7 + 12 unequal charges on the sphere S² with the long-range repulsion −r

19 classical particles lie on the unit sphere in ℝ³: 7 of kind A with charge q = 1 and 12 of kind B with charge q = 6. A pair at chord distance r has the energy qq′ times −r. Enclose the lowest total energy E₀.

Bounds are rounded outwards (lower ones down, upper ones up). Unless stated otherwise, gaps come from the printed bounds.

With t = x·y = 1 − r²/2, two unit charges have f(t) = −(2 − 2t)^(1/2). The zonal polynomials of S² are P₁ = t, P₂ = (3t² − 1)/2, P₃ = (5t³ − 3t)/2, P₄ = (35t⁴ − 30t² + 3)/8, … By the addition theorem, Σ_ij z_i z_j P_k(t_ij) ≥ 0 for any weights z.

First take z = q. Then any h = Σ c_k P_k ≤ f with c₁, c₂, … ≥ 0 gives E₀ ≥ [6241c₀ − 439h(1)]/2, as Σq = 79 and Σq² = 439. That is the Delsarte–Yudin problem for M = 6241/439 ≈ 14.216 equal particles. If their low multipoles vanished, a particle's partners would have Σ t^j = M⟨t^j⟩ − 1, with the uniform average ⟨t^j⟩, that is −1, 3.7388, −1, 1.8433, −1, 1.0309, … The best h of degree m touches f at the nodes t of their Gauss or Radau rule, with weights w, and proves 219.5 Σ w f. The table uses the unrounded t and w.
m | t (w) | f(t) | lower bound
1 | −0.076 (13.22) | −1.467 | −4256
2 | −1 (3.24), 0.224 (9.98) | −2.000, −1.246 | −4149.7
3 | −0.625 (6.33), 0.429 (6.89) | −1.803, −1.069 | −4119.88
4 | −1 (1.33), −0.397 (6.3), 0.504 (5.59) | −2.000, −1.671, −0.9956 | −4114.18
5 | −0.851 (2.7), −0.255 (5.44), 0.531 (5.07) | −1.924, −1.584, −0.9689 | −4113.11

A single h touches f at the same t for all pairs, whatever their charges. Instead give pairs of the kinds a and b their own h_ab = c_ab + Σ G_k[a, b] P_k ≤ f. If the matrices G_k are positive semidefinite, each multipole term T_k = ½ Σ_ij q_i q_j G_k[a_i, a_j] P_k(t_ij) is nonnegative, and E is a constant plus Σ_pairs qq′(f − h_ab) + Σ T_k. A certificate of degree 4, checked in interval arithmetic, is
h_AA = −1.34446 + 0.791 P₁ + 0.1749 P₂ + 0.0717 P₃ + 0.0321 P₄
h_AB = −1.34212 + 0.7806 P₁ + 0.1614 P₂ + 0.0561 P₃ + 0.0173 P₄
h_BB = −1.34465 + 0.7704 P₁ + 0.149 P₂ + 0.0439 P₃ + 0.0098 P₄
The G_k pass an exact positivity test, with determinants 5.0×10⁻⁵, 1.0×10⁻⁵, 4.2×10⁻⁷, 1.5×10⁻⁵. The constant is qq′c_ab for each pair, less ½q² Σ_k G_k[a, a] for each particle:
E₀ ≥ 21 × (−1.34446) + 504 × (−1.34212) + 2376 × (−1.34465) − 3.5 × 1.0697 − 216 × 0.9731 = −4113.48409.

Semidefinite programs give the best certificates. The middle columns are the dual optimum's nearest shell with at least 0.05 partners, as t (partners), and are uncertified.
degree | A around A | A around B | B around B | lower bound | seconds
1 | 0.047 (6) | −0.018 (7) | −0.089 (11) | −4255 | 0.08
2 | 0.4 (5.56) | 0.306 (5.15) | 0.204 (8.35) | −4149.2 | 0.1
4 | 0.772 (5.36) | 0.63 (2.38) | 0.464 (4.94) | −4113.39 | 0.2
5 | 0.858 (5.21) | 0.67 (1.79) | 0.481 (4.71) | −4112.041 | 0.3
7 | 0.899 (3.16) | 0.687 (1.9) | 0.478 (4.7) | −4111.862 | 0.4
12 | 0.929 (2.23) | 0.713 (1.57) | 0.484 (4.57) | −4111.617 | 0.5
20 | 0.931 (2.09) | 0.714 (1.58) | 0.485 (4.55) | −4111.607 | 0.9

The best of 800 numerical descents (point group Cs) has its nearest pairs in these ranges (up to four in a row).
pairs | t (partners) | energy of all such pairs
A around A | 0.93 to 0.92 (1.14), 0.83 (0.57), 0.76 to 0.72 (0.86), 0.63 (0.57) | −20.1637
A around B | 0.78 to 0.69 (1.58), 0.48 (0.17), 0.4 (0.17), 0.23 to 0.18 (0.5) | −698.3826
B around B | 0.53 to 0.43 (4.33), 0.26 (0.33), 0.15 (0.33), −0.31 to −0.45 (3.5) | −3392.9189
So −4111.607 ≤ E₀ ≤ −4111.465. Relative to the correlation energy (the 243.5 saved over random positions), the gap is 0.68% with a single h of degree 5, and with matrices 59% at degree 1, 15% at 2, 0.79% at 4, 0.24% at 5, 0.16% at 7, 0.062% at 12 and 0.058% at 20.

From unrounded values, the last gap comes from f − h on BB pairs (25%), f − h on AB pairs (19%), f − h on AA pairs (11%), T₁₃ (6%) and other terms, each no larger (39% in all). In the degree-20 certificate, the top eigenvectors of G₁, G₂, …, times the charges, weight a B 5.91, 5.44, 4.56, 3.41, 1.88, 0.32 times as much as an A, against the charge ratio 6.